Choosing moments to bound the energy of a C₁₂H₁₂ non-Kekulé diradical with one square in the Pariser–Parr–Pople model

The molecule is C₁₂H₁₂, with the SMILES [CH2]C(=C)C(=C)C=C([CH2])C1=CC=C1. Its 12 carbons, numbered in that order, have one π orbital each, and the 12 bonds are 1–2–3, 4–5, 6–7–8, 9–10–11–12, 2–4, 4–6, 7–9 and 9–12. The Hamiltonian is H = −t Σ hᵢⱼ + U Σ nᵢ↑nᵢ↓ + Σ Vᵢⱼ(nᵢ − 1)(nⱼ − 1), where hᵢⱼ = Σσ (c†ᵢσ cⱼσ + h.c.) hops along a bond. Here t = 2.4 eV and U = 11.13 eV. The geometry is idealized as flat, with bonds of 1.4 Å, regular rings, radial bonds from the rings and 120° angles in the chains; 1–2–4–5, 2–4–6–7, 4–6–7–9 and 6–7–9–10 are trans. The last sum has each pair of atoms once. At r Å apart, Vᵢⱼ is the Mataga–Nishimoto form U/(1 + Ur/14.4) rounded to 0.01 eV, which at the shortest distances gives 5.35 eV at 1.40 Å, 4.40 eV at 1.98 Å and 3.87 eV at 2.425 Å.

E₀ is the lowest energy of this finite lattice model with 12 π electrons. Which of 11 families of constraints raise a lower bound on it most cheaply?

Bounds are rounded outwards (lower ones down, upper ones up). Unless stated otherwise, gaps and percentages come from the printed numbers.

The Hückel levels are ±5.492, ±4.800, ±3.394, ±2.098 and 0 (four times) eV, so 12 free electrons leave an open shell, with four in the four orbitals at 0 eV, at a total of −31.57 eV. With the interaction, the best determinant found, which breaks spin symmetry with |n↑ − n↓| up to 0.77, gives E₀ ≤ −18.062 eV, and a Lanczos vector of spin 0 over 853,776 determinants gives E₀ ≤ −19.666 eV. Their difference, 1.604 eV, serves as the correlation energy.

A ground state makes the matrix ⟨A†B⟩ positive semidefinite for A, B in any list of operators, and has ⟨A†(Σnᵢ − 12)⟩ = 0, so the least ⟨H⟩ under these conditions is a lower bound. The first list has 1, cᵢσ, nᵢ, nᵢ↑nᵢ↓, cᵢ↑cᵢ↓, the spins Sᵢ and their adjoints. Averaging over spin rotations and particle–hole conjugation leaves 312 unknown moments, and the bound is −31.568 eV, which up to rounding is no better than dropping the interaction. No state has the optimal moments found. They make atom 2 empty, single and double with probabilities p₀ = 0.000, p₁ = 1.000 and p₂ = 0.000, for which Cauchy–Schwarz limits √(⟨h₁₂⟩² + ⟨h₂₃⟩² + ⟨h₂₄⟩²) to √(8p₁)(√p₀ + √p₂) = 0.00, yet they have √(1.328² + 1.328² + 0.684²) = 2.00.

At atom 2 the equations of motion are
  [c₂↑, H] = −2.4c₁↑ − 2.4c₃↑ − 2.4c₄↑ + 11.13n₂↓c₂↑ + φc₂↑,
  [n₂↓c₂↑, H] = 11.13n₂↓c₂↑ + φn₂↓c₂↑ − 2.4(n₂↓c₁↑ − S⁻₂c₁↓ + c†₁↓c₂↑c₂↓) − 2.4(n₂↓c₃↑ − S⁻₂c₃↓ + c†₃↓c₂↑c₂↓) − 2.4(n₂↓c₄↑ − S⁻₂c₄↓ + c†₄↓c₂↑c₂↓),
where φ = 5.35(n₁ − 1) + 5.35(n₃ − 1) + 5.35(n₄ − 1) + 3.87(n₅ − 1) + … is the potential of the other atoms.
They suggest some of these 11 candidates, each taken together with adjoints, spin-rotated images and i ↔ j:
- Hubbard operators: nᵢ↓cᵢ↑ on the 12 atoms
- bond hops: c†ᵢσ cⱼσ′ on the 12 bonds
- bond pairs: cᵢσ cⱼσ′ on the 12 bonds
- spin-dressed electrons: Sᶻᵢcⱼ↑ + S⁻ᵢcⱼ↓ on the 12 bonds
- charge-dressed electrons: nᵢcⱼ↑ on the 12 bonds
- pair-dressed holes: c†ⱼ↓cᵢ↑cᵢ↓ on the 12 bonds
- exchange operators: Sᵢ·Sⱼ on the 12 bonds
- distant spin dressings: Sᶻᵢcₖ↑ + S⁻ᵢcₖ↓ on the 14 pairs i, k two bonds apart
- distant pair dressings: c†ₖ↓cᵢ↑cᵢ↓ on the 14 pairs i, k two bonds apart
- two-site density matrices: ρ ⪰ 0 on the 12 bonds
- stationarity conditions: ⟨[H, A†B]⟩ = 0, true of any eigenstate, for A and B of the form cᵢ↑ or nᵢ↓cᵢ↑

Each round tries every candidate left. The table gives the share of the remaining gap that it closes, and in brackets the moments that it adds. Of those that close at least 2% and a third of the round's largest share, the best per added moment is kept. A row ends when its family is kept. We stop after six rounds. Figures for sets whose bounds aren't printed use unrounded values.

candidate | round 1 | round 2 | round 3 | round 4 | round 5 | round 6
Hubbard operators | 67% (96) | 57% (84)
bond hops | 71% (366) | 62% (366) | 37% (366) | 57% (350)
bond pairs | 37% (132) | 17% (132) | 0% (132) | <0.1% (116) | 13% (96)
spin-dressed electrons | 0% (248) | 35% (236) | 44% (356)
charge-dressed electrons | 48% (248) | 30% (236) | 32% (356) | 32% (556) | 17% (540) | 10% (540)
pair-dressed holes | 37% (220) | 18% (220) | 6% (340) | 3% (572) | 14% (540) | 5% (540)
exchange operators | 0% (186) | 0% (186) | 0% (186) | 0% (186) | 0.4% (286) | 0.4% (286)
distant spin dressings | 0% (314) | 10% (314) | 33% (454) | 18% (726) | 32% (694) | 30% (694)
distant pair dressings | 0% (336) | 4% (336) | 17% (476) | 5% (753) | 3% (753) | 11% (753)
two-site density matrices | 27% (12)
stationarity conditions | 0% (132) | 0% (132) | 0% (132) | 0% (132) | 0% (132) | 0% (132)

round | added | moments | largest block | seconds for the kept set | E₀ ≥ | gap/correlation energy
1 | two-site density matrices | 324 | 13 | 0.4 | −28.399 | 544%
2 | Hubbard operators | 408 | 24 | 0.4 | −23.406 | 233%
3 | spin-dressed electrons | 764 | 48 | 0.9 | −21.755 | 130%
4 | bond hops | 1114 | 48 | 1.6 | −20.564 | 56%
5 | bond pairs | 1210 | 48 | 1.5 | −20.444 | 49%
6 | distant spin dressings | 1904 | 76 | 3.9 | −20.208 | 34%

The spin-dressed electrons work together with the two-site density matrices: they raise the bound by under 0.001 eV in round 1, but by 3.060 eV in round 2. Once the bond hops are in, the gain from charge-dressed electrons falls from 0.675 eV to 0.156 eV. Leaving one family out of the final set multiplies its gap by 1.03 (two-site density matrices), 1.34 (Hubbard operators), 2.3 (spin-dressed electrons), 3.1 (bond hops), 1.14 (bond pairs) and 1.44 (distant spin dressings).

Here are some uncertified moments of the optima found, beside the trial state's. Spin correlations are left out where the energy needn't fix them yet.

moment | round 1 | round 2 | round 6 | trial state
⟨n₁↑n₁↓⟩ | 0.053 | 0.074 | 0.088 | 0.086
⟨n₂↑n₂↓⟩ | 0.053 | 0.166 | 0.166 | 0.167
⟨n₃↑n₃↓⟩ | 0.053 | 0.073 | 0.088 | 0.087
⟨n₄↑n₄↓⟩ | 0.051 | 0.168 | 0.164 | 0.167
⟨n₅↑n₅↓⟩ | 0.051 | 0.085 | 0.096 | 0.098
⟨h₁₂⟩ | 1.231 | 1.224 | 1.161 | 1.161
⟨h₂₃⟩ | 1.233 | 1.219 | 1.161 | 1.163
⟨h₂₄⟩ | 0.970 | 0.720 | 0.691 | 0.664
⟨h₄₅⟩ | 1.211 | 1.303 | 1.243 | 1.276
⟨h₄₆⟩ | 1.164 | 1.087 | 1.043 | 0.996
⟨S₁·S₂⟩ | – | – | −0.295 | −0.298
⟨S₂·S₃⟩ | – | – | −0.295 | −0.298
⟨S₂·S₄⟩ | – | – | −0.097 | −0.093
⟨S₄·S₅⟩ | – | – | −0.328 | −0.342

The mean occupations per one-electron orbital, each rounded on its own, are:

level | round 1 | round 2 | round 6 | trial state
−5.492 | 1.992 | 1.977 | 1.933 | 1.931
−4.800 | 1.988 | 1.969 | 1.926 | 1.922
−3.394 | 1.989 | 1.937 | 1.895 | 1.869
−2.098 | 1.984 | 1.854 | 1.819 | 1.785
0.000 | 1.000 | 1.000 | 1.000 | 1.000
2.098 | 0.016 | 0.146 | 0.181 | 0.215
3.394 | 0.011 | 0.063 | 0.105 | 0.131
4.800 | 0.012 | 0.031 | 0.074 | 0.078
5.492 | 0.007 | 0.023 | 0.067 | 0.068

With the multipliers checked in interval arithmetic, the families kept give −20.208 ≤ E₀ ≤ −19.666 eV. For the plain Hubbard model on the same graph, in units of t, here is the bracket with the first list and Hubbard operators, and the share of it that one more family closes.

model | Hubbard, U = 1t | Hubbard, U = 2t | Hubbard, U = 4t
E₀ ≤ | −10.843 | −8.981 | −6.365
E₀ ≥ | −11.326 | −9.822 | −7.587
bond hops | 1% | 4% | 6%
bond pairs | 0% | 0% | 0%
spin-dressed electrons | 70% | 67% | 63%
charge-dressed electrons | 8% | 10% | 14%
pair-dressed holes | 7% | 7% | 6%
exchange operators | 0% | 0% | 0%
distant spin dressings | 67% | 61% | 48%
distant pair dressings | 20% | 11% | 4%
two-site density matrices | 0% | 0% | 0%
stationarity conditions | 0% | 0% | 0%